8 + 7 unequal charges on the sphere S² with the Gaussian core exp(−3r²)

15 classical particles lie on the unit sphere in ℝ³: 8 of kind A with charge q = 1 and 7 of kind B with charge q = 2. A pair at chord distance r has the energy qq′ times exp(−3r²). Enclose the lowest total energy E₀.

Bounds are rounded outwards (lower ones down, upper ones up). Unless stated otherwise, gaps come from the printed bounds.

With t = x·y = 1 − r²/2, two unit charges have f(t) = exp(6t − 6). The zonal polynomials of S² are P₁ = t, P₂ = (3t² − 1)/2, P₃ = (5t³ − 3t)/2, P₄ = (35t⁴ − 30t² + 3)/8, … By the addition theorem, Σ_ij z_i z_j P_k(t_ij) ≥ 0 for any weights z.

First take z = q. Then any h = Σ c_k P_k ≤ f with c₁, c₂, … ≥ 0 gives E₀ ≥ [484c₀ − 36h(1)]/2, as Σq = 22 and Σq² = 36. That is the Delsarte–Yudin problem for M = 121/9 ≈ 13.444 equal particles. If their low multipoles vanished, a particle's partners would have Σ t^j = M⟨t^j⟩ − 1, with the uniform average ⟨t^j⟩, that is −1, 3.4815, −1, 1.6889, −1, 0.9206, … The best h of degree m touches f at the nodes t of their Gauss or Radau rule, with weights w, and proves 18 Σ w f. The table uses the unrounded t and w.
m | t (w) | f(t) | lower bound
1 | −0.080 (12.44) | 0.001531 | 0.34
2 | −1 (3.04), 0.217 (9.41) | 6.144×10⁻⁶, 0.009104 | 1.54
3 | −0.629 (5.92), 0.418 (6.53) | 5.681×10⁻⁵, 0.03035 | 3.57
4 | −1 (1.22), −0.410 (5.85), 0.488 (5.37) | 6.144×10⁻⁶, 0.0002117, 0.04625 | 4.493
5 | −0.876 (2.24), −0.305 (5.19), 0.506 (5.02) | 1.295×10⁻⁵, 0.0003980, 0.05150 | 4.693

A single h touches f at the same t for all pairs, whatever their charges. Instead give pairs of the kinds a and b their own h_ab = c_ab + Σ G_k[a, b] P_k ≤ f. If the matrices G_k are positive semidefinite, each multipole term T_k = ½ Σ_ij q_i q_j G_k[a_i, a_j] P_k(t_ij) is nonnegative, and E is a constant plus Σ_pairs qq′(f − h_ab) + Σ T_k. A certificate of degree 4, checked in interval arithmetic, is
h_AA = 0.0567 + 0.1547 P₁ + 0.1645 P₂ + 0.1206 P₃ + 0.0541 P₄
h_AB = 0.04975 + 0.1249 P₁ + 0.1292 P₂ + 0.0853 P₃ + 0.0312 P₄
h_BB = 0.04193 + 0.1009 P₁ + 0.1015 P₂ + 0.0606 P₃ + 0.018 P₄
The G_k pass an exact positivity test, with determinants 9.2×10⁻⁶, 4.1×10⁻⁶, 3.2×10⁻⁵, 3.6×10⁻⁷. The constant is qq′c_ab for each pair, less ½q² Σ_k G_k[a, a] for each particle:
E₀ ≥ 28 × 0.0567 + 112 × 0.04975 + 84 × 0.04193 − 4 × 0.4939 − 14 × 0.281 = 4.77212.

Semidefinite programs give the best certificates. The middle columns are the dual optimum's nearest shell with at least 0.05 partners, as t (partners), and are uncertified.
degree | A around A | A around B | B around B | lower bound | seconds
1 | −0.032 (7) | −0.07 (8) | −0.108 (6) | 0.34 | 0.09
2 | 0.286 (5.81) | 0.231 (5.63) | 0.177 (4.82) | 1.58 | 0.1
4 | 0.611 (3.84) | 0.505 (2.52) | 0.42 (3.39) | 4.781 | 0.2
5 | 0.674 (2.76) | 0.523 (2.64) | 0.429 (3.07) | 5.118 | 0.2
6 | 0.656 (3.5) | 0.532 (1.87) | 0.438 (3.56) | 5.130 | 0.3
10 | 0.656 (3.56) | 0.53 (1.77) | 0.446 (3.56) | 5.1523 | 0.5
18 | 0.657 (3.52) | 0.531 (1.8) | 0.446 (3.53) | 5.1548 | 0.9

The best of 800 numerical descents (point group C1) has its nearest pairs in these ranges (up to four in a row).
pairs | t (partners) | energy of all such pairs
A around A | 0.7 to 0.6 (2.75), 0.13 to 0.04 (0.75), −0.03 to −0.09 (1.5), −0.22 (0.25) | 1.48775
A around B | 0.61 to 0.42 (2.57), −0.02 to −0.53 (3.43), −0.6 to −0.61 (0.29), −0.7 to −0.77 (0.71) | 2.24906
B around B | 0.5 to 0.41 (2.86), −0.22 (0.29), −0.31 to −0.32 (0.57), −0.4 to −0.52 (1.71) | 1.51106
So 5.1548 ≤ E₀ ≤ 5.2479. Relative to the upper bound, the gap is 11% with a single h of degree 5, and with matrices 94% at degree 1, 70% at 2, 8.9% at 4, 2.5% at 5, 2.2% at 6, 1.8% at 10 and 1.8% at 18.

From unrounded values, the last gap comes from f − h on AB pairs (26%), T₆ (14%), f − h on AA pairs (13%), f − h on BB pairs (11%) and other terms, each no larger (36% in all). In the degree-18 certificate, the top eigenvectors of G₁, G₂, …, times the charges, weight a B 1.57, 1.51, 1.37, 1.11, 0.65, −0.09, −1.46 times as much as an A, against the charge ratio 2.